Testing six moments of two boson modes

The a are boson annihilation operators. Does any state have these means?
  (a) ⟨a₁a₂⟩ = 0.24, ⟨a₁²a₂⟩ = 0, ⟨a₁†a₁⟩ = 0.52, ⟨a₂†a₂⟩ = 0.36, ⟨a₂†a₁a₂⟩ = −0.08, ⟨a₁†a₂†a₁a₂⟩ = 0.16
  (b) ⟨a₁a₂⟩ = −0.08, ⟨a₁²a₂⟩ = 0, ⟨a₁†a₁⟩ = 0.24, ⟨a₂†a₂⟩ = 1.44, ⟨a₂†a₁a₂⟩ = −0.08, ⟨a₁†a₂†a₁a₂⟩ = 0.08
  (c) ⟨a₁a₂⟩ = −0.08, ⟨a₁²a₂⟩ = 0.5, ⟨a₁†a₁⟩ = 0.58, ⟨a₂†a₂⟩ = 0.76, ⟨a₂†a₁a₂⟩ = 0.32, ⟨a₁†a₂†a₁a₂⟩ = 0.18
  (d) ⟨a₁a₂⟩ = 0.08, ⟨a₁²a₂⟩ = 0, ⟨a₁†a₁⟩ = 1.12, ⟨a₂†a₂⟩ = 0.58, ⟨a₂†a₁a₂⟩ = 0.24, ⟨a₁†a₂†a₁a₂⟩ = 0.32

(a) For A = x₁·a₁† + x₂·a₂ + x₃·a₁a₂ with real x, every state has ⟨A†A⟩ = xᵀMx ≥ 0. Here Mᵢⱼ is the real part of ⟨Oᵢ†Oⱼ⟩, for the operators O in A. The given means are real, so the adjoint of each operator has the same mean:
  M₁₁ = 1 + ⟨a₁†a₁⟩; M₁₂ = ⟨a₁a₂⟩; M₁₃ = ⟨a₁²a₂⟩
  M₂₂ = ⟨a₂†a₂⟩; M₂₃ = ⟨a₂†a₁a₂⟩
  M₃₃ = ⟨a₁†a₂†a₁a₂⟩
With the given numbers, M = [[1.52, 0.24, 0], [0.24, 0.36, −0.08], [0, −0.08, 0.16]]. No principal 2 × 2 minor is negative. Completing squares,
  25xᵀMx = (−x₂ + 2x₃)² + (1/2)(3x₁ + 4x₂)² + (67/2)x₁².

No square has a negative coefficient, which proves nothing by itself. But the means are those of (3 + 3a₁† − a₂† + 2a₁†a₂† + a₂†²)|0⟩, of squared norm 25.

(b) With the given numbers, M = [[1.24, −0.08, 0], [−0.08, 1.44, −0.08], [0, −0.08, 0.08]]. Completing squares,
  25xᵀMx = 2(−x₂ + x₃)² + (2/17)(−x₁ + 17x₂)² + (525/17)x₁².

The means pass, and are those of (−2 − 2a₁† − 2a₂† + 2a₁†a₂† + a₁†² + 4a₂†²)|0⟩, of squared norm 50.

(c) With the given numbers, M = [[1.58, −0.08, 0.5], [−0.08, 0.76, 0.32], [0.5, 0.32, 0.18]]. Completing squares,
  50xᵀMx = (1/9)(25x₁ + 16x₂ + 9x₃)² + (2/387)(43x₁ − 218x₂)² − (10150/43)x₂².

The squared forms are independent, so a negative coefficient makes xᵀMx negative for some x, and no state has these means. For example, A = a₁† + a₂ − 2a₁a₂ demands 1 + 2⟨a₁a₂⟩ + ⟨a₁†a₁⟩ + ⟨a₂†a₂⟩ − 4⟨a₂†a₁a₂⟩ − 4⟨a₁²a₂⟩ + 4⟨a₁†a₂†a₁a₂⟩ ≥ 0, but 1 + 2·(−0.08) + 0.58 + 0.76 − 4·0.32 − 4·0.5 + 4·0.18 = −0.38.

(d) With the given numbers, M = [[2.12, 0.08, 0], [0.08, 0.58, 0.24], [0, 0.24, 0.32]]. Completing squares,
  50xᵀMx = (3x₂ + 4x₃)² + (4/5)(x₁ + 5x₂)² + (526/5)x₁².

The means pass, and are those of (1 + 2a₁† + 3a₂† + 4a₁†a₂† + 3a₁†² + a₂†²)|0⟩, of squared norm 50.